Bounds on the spread of a π₁ hole in furazan

Furazan, C₂H₂N₂O, is the planar ring O–N–CH–CH–N, numbered 1 to 5 in that order. The ring atoms lie on a circle in the yz plane, with z pointing from its centre to O1 and numbers increasing from +z towards +y, and outside bonds are radial. Its bonds, and their symmetric copies, are O1–N2 = 1.36, N2–C3 = 1.30, C3–C4 = 1.44 and C–H = 1.09 Å. Ĥ is the Coulomb Hamiltonian of 6 π electrons (30 more are frozen) in 5 orbitals: π₁² π₂² π₃² of Hartree–Fock (RHF) in cc-pVDZ, and the 2 virtual π combinations closest to the STO-3G space. Its rounded integrals define a finite-basis problem, not the continuum one. Energies are in eV, with totals counted from E(RHF) = −260.562 Eh. The Fock levels are π₁ −18.92 (54% on O1), π₂ −12.30 (34% on O1), π₃ −11.73 (36% each on N2 and N5), π₄ 4.53 (30% each on N2 and N5) and π₅ 8.13 (36% each on C3 and C4). Percentages are uncertified weights of orbitals on atoms and, below, of vectors in excitations i → a of the RHF determinant (only the largest are listed).

ψ is the lowest of 28 ¹A₁ states (in C₂v). An electron is suddenly removed from π₁. Bound the probability F(t) that the ion is left less than t above ψ, from k Lanczos steps on the normalized hole state. Their diagonal and off-diagonal elements a_k and b_k are fixed by its first 2k energy moments (ψ comes from an untimed, verified diagonalization). Bounds are rounded outwards. Widths are taken from the printed bounds; other table entries, intermediate steps and diagnostics use unrounded values.

The π₁ spin orbital has occupation 0.9920, and its hole spreads over 39 ²B₁ states with mean a₁ = 19.055, against Koopmans' 18.92. The variance, b₁² = 4.162², is 39% π₁ π₂ → π₄, 22% π₂² → π₄ and 17% π₃² → π₄. By Cantelli, F(11) ≤ 4.162²/(4.162² + 8.055²) ≈ 0.211 and F(35) ≥ 15.945²/(4.162² + 15.945²) ≈ 0.936.

With a₂ = 30.519 and b₂ = 9.146, the orthonormal polynomials at t = 23 are p₁ = 3.945/4.162 = 0.9479 and p₂ = (−7.519×0.9479 − 4.162)/9.146 = −1.2343. So a line at 23 can hold at most 1/(1 + 0.9479² + 1.2343²) ≈ 0.293. It does so when the Lanczos matrix is extended to 3×3 with the diagonal element 23 − 9.146×0.9479/(−1.2343) ≈ 30.0, which gives the rounded weights 0.6868 at 16.7, 0.2922 at 23 and 0.0210 at 39.9. By the Chebyshev–Markov–Stieltjes inequalities, its weight below t, without and with that line, encloses the true one: F(23) is in [0.686, 0.979]. No gap is needed.

The chain goes on with (a, b) = (33.7, 12.0), (46.6, 15.7), …, and 19 steps take 1 ms. The table bounds F(t), and its last row the most that any cell of a fine partition of the energy axis can hold:
t | k = 1 | k = 2 | k = 4 | k = 8 | k = 16 | k = 19
11 | [0, 0.211] | [0, 0.055] | [0, 0.008] | [0, 0.002] | [0, 0.001] | [0, 0.001]
15 | [0, 0.514] | [0, 0.296] | [0, 0.156] | [0, 0.087] | [0.004, 0.005] | [0.004, 0.005]
17 | [0, 0.805] | [0, 0.759] | [0.002, 0.738] | [0.044, 0.674] | [0.595, 0.598] | [0.597, 0.598]
19 | [0, 1] | [0.117, 0.957] | [0.347, 0.880] | [0.492, 0.775] | [0.597, 0.602] | [0.597, 0.598]
21 | [0.179, 1] | [0.494, 0.970] | [0.566, 0.950] | [0.607, 0.928] | [0.646, 0.908] | [0.653, 0.886]
23 | [0.473, 1] | [0.686, 0.979] | [0.704, 0.974] | [0.798, 0.956] | [0.916, 0.925] | [0.917, 0.924]
27 | [0.784, 1] | [0.829, 0.995] | [0.886, 0.984] | [0.922, 0.971] | [0.936, 0.966] | [0.941, 0.965]
35 | [0.936, 1] | [0.943, 1] | [0.960, 0.999] | [0.973, 0.992] | [0.980, 0.988] | [0.981, 0.988]
any one line | ≤ 1 | ≤ 0.94 | ≤ 0.76 | ≤ 0.65 | ≤ 0.60 | ≤ 0.60

Diagonalization (uncertified) finds the main lines 0.59 at 16.61 (56% π₁ hole), 0.060 at 19.92 (50% π₃² → π₄), 0.26 at 21.06 (34% π₂² → π₄) and 0.031 at 26.29 (31% π₂ π₃ → π₅). The widest interval left, at t = 21, is 0.06 eV from the line at 21.06. By k = 19, at least 40% of the π₁ hole is provably outside its strongest line.

For each hole, the same bounds on F at a window's two ends bound the weight in it:
hole | occupation | a₁ | b₁ | k | heaviest Ritz line | window | weight in it
π₁ | 0.992 | 19.05 | 4.16 | 19 | 0.593 at 16.61 | 15 to 19 | [0.592, 0.594]
π₂ | 0.976 | 12.80 | 3.30 | 19 | 0.954 at 12.16 | 10 to 14 | [0.954, 0.955]
π₃ | 0.953 | 12.68 | 3.03 | 18 | 0.938 at 11.95 | 10 to 14 | [0.938, 0.939]